13 repelling beads joined by 18 springs

Classical beads a to m move in three dimensions. Each of the springs ab, am, bc, bk, cd, ch, cl, de, ef, fg, fk, gh, gl, gm, hi, ij, jk, kl has the energy r²/2, and each of the 78 pairs of beads adds 1/r, r being their distance. Springs can cross. Enclose the lowest energy E₀.

Bounds are rounded outwards (lower ones down, upper ones up), the best c down, and energies in other dimensions up. Unless stated otherwise, gaps come from the printed bounds.

For any w > 0, 1/r ≥ m(w) − wr²/2 with m = (3/2)w^(1/3), and equality at w = 1/r³. Giving each pair a weight w leaves Σ m(w) plus a quadratic form in the positions, with the matrix Ω = L − L(w), where L is the springs' graph Laplacian and L(w) that of the weights. So Ω ⪰ 0 proves E₀ ≥ Σ m(w).

Equal weights. The degrees are 2, 3, 4, 2, 2, 3, 4, 3, 2, 2, 4, 3, 2, and det(λ − L) = λ(λ⁴ − 11λ³ + 40λ² − 54λ + 22)²(λ⁴ − 14λ³ + 67λ² − 132λ + 91). Its lowest nonzero root, 0.7216, must cover the eigenvalue 13w of L(w), so w = 0.0555 (rounded down) and E₀ ≥ 44.62.

Paths. There are 18, 30, 24, 6 pairs at graph distances D = 1, 2, 3, 4. Try w = c/D³. By Cauchy–Schwarz a pair's r² is at most D times the sum of r² along a shortest path, so it loads each spring there by c/D², shared equally among such paths. The loads, divided by c, are
cd gm jk: 1 + 4/4 + (73/15)/9 + (13/6)/16 = 2.6762
bc bk ch fg fk gh: 1 + 4/4 + (139/30)/9 + (7/6)/16 = 2.5877
ab ef hi: 1 + 3/4 + (68/15)/9 + (11/6)/16 = 2.3683
cl gl kl: 1 + 3/4 + (47/15)/9 + (1/2)/16 = 2.1294
am de ij: 1 + 2/4 + (11/5)/9 + (7/6)/16 = 1.8174
Loads up to 1 keep Ω ⪰ 0, so c ≈ 0.3737. The unrounded c gives m ≈ 1.0804, 0.5402, 0.3601, 0.2701 and E₀ ≥ 45.91. Testing Ω directly allows c = 0.4979, for 50.52.

Free weights. E is convex in the Gram matrix of the beads, so its minimum in 12 dimensions is easy to find, and its unrounded distances give the best w, here rounded down.
pairs | D | r | w | m | r in 3D
ab ef hi | 1 | 1.435 | 0.338 | 1.0449 | 1.39–1.47
am de ij | 1 | 1.241 | 0.522 | 1.2078 | 1.14–1.30
bc bk ch fg fk gh | 1 | 1.515 | 0.287 | 0.9894 | 1.19–2.00
cd gm jk | 1 | 1.551 | 0.268 | 0.9671 | 1.50–1.60
cl gl kl | 1 | 1.252 | 0.509 | 1.1977 | 1.11–1.15
ac ak ci eg ek gi | 2 | 2.615 | 0.0559 | 0.5735 | 2.24–3.09
ag ce ik | 2 | 2.244 | 0.0884 | 0.6682 | 2.10–2.39
bd bj dh fj fm hm | 2 | 2.687 | 0.0515 | 0.5581 | 2.58–3.13
bf bh fh | 2 | 2.260 | 0.0866 | 0.6636 | 1.54–2.68
bl fl hl | 2 | 1.643 | 0.225 | 0.9123 | 1.34–1.74
bm df hj | 2 | 2.044 | 0.117 | 0.7336 | 1.73–2.20
cg ck gk | 2 | 1.725 | 0.194 | 0.8683 | 1.40–2.08
dl jl lm | 2 | 2.337 | 0.0782 | 0.6414 | 1.92–2.64
ad aj di ej em im | 3 | 3.698 | 0.0197 | 0.4051 | 3.44–4.17
af ah be bi eh fi | 3 | 3.035 | 0.0357 | 0.4939 | 2.56–3.52
al el il | 3 | 2.527 | 0.0619 | 0.5934 | 2.04–2.95
bg cf hk | 3 | 1.914 | 0.142 | 0.7826 | 1.34–2.24
cj cm dg dk gj km | 3 | 2.667 | 0.0527 | 0.5624 | 2.29–3.02
ae ai ei | 4 | 3.914 | 0.0166 | 0.3826 | 3.84–4.29
dj dm jm | 4 | 3.675 | 0.0201 | 0.4078 | 3.48–4.07
Ω has the diagonal 0.734, 1.256, 1.813, 0.727, 0.734, 1.256, 1.813, 1.256, 0.734, 0.727, 1.813, 0.378, 0.727, and exact elimination finds only the positive pivots 0.734, 0.659, 1.14, 0.333, 0.224, 0.283, 0.03, 0.284, 0.02, 0.008, 0.005, 0.002. So E₀ ≥ 54.70. Weights of 14 digits (0.01 s) give 54.73, and with the best of 150 descents in 3D,
54.73 ≤ E₀ ≤ 55.80.

Relative to the upper bound, the gap is 20% with equal weights, 18% with paths, 9.5% with the best c and 1.9% with free weights. The relaxed optimum spans 5 dimensions (numerically), with Σx² = 14.7, 14.7, 3.74, 3.74, 1.08 along its principal axes. The trial has Σx² = 19.0, 15.6, 5.80. Of the gap, from unrounded values, 12.4% is the quadratic form Ω, and the tangents lose 87.6%, led by the rows of bc (18.6%), bg (11.5%) and bf (11.2%). The best energies found in 1D (77.33) and in 2D (57.37) obey the same bound.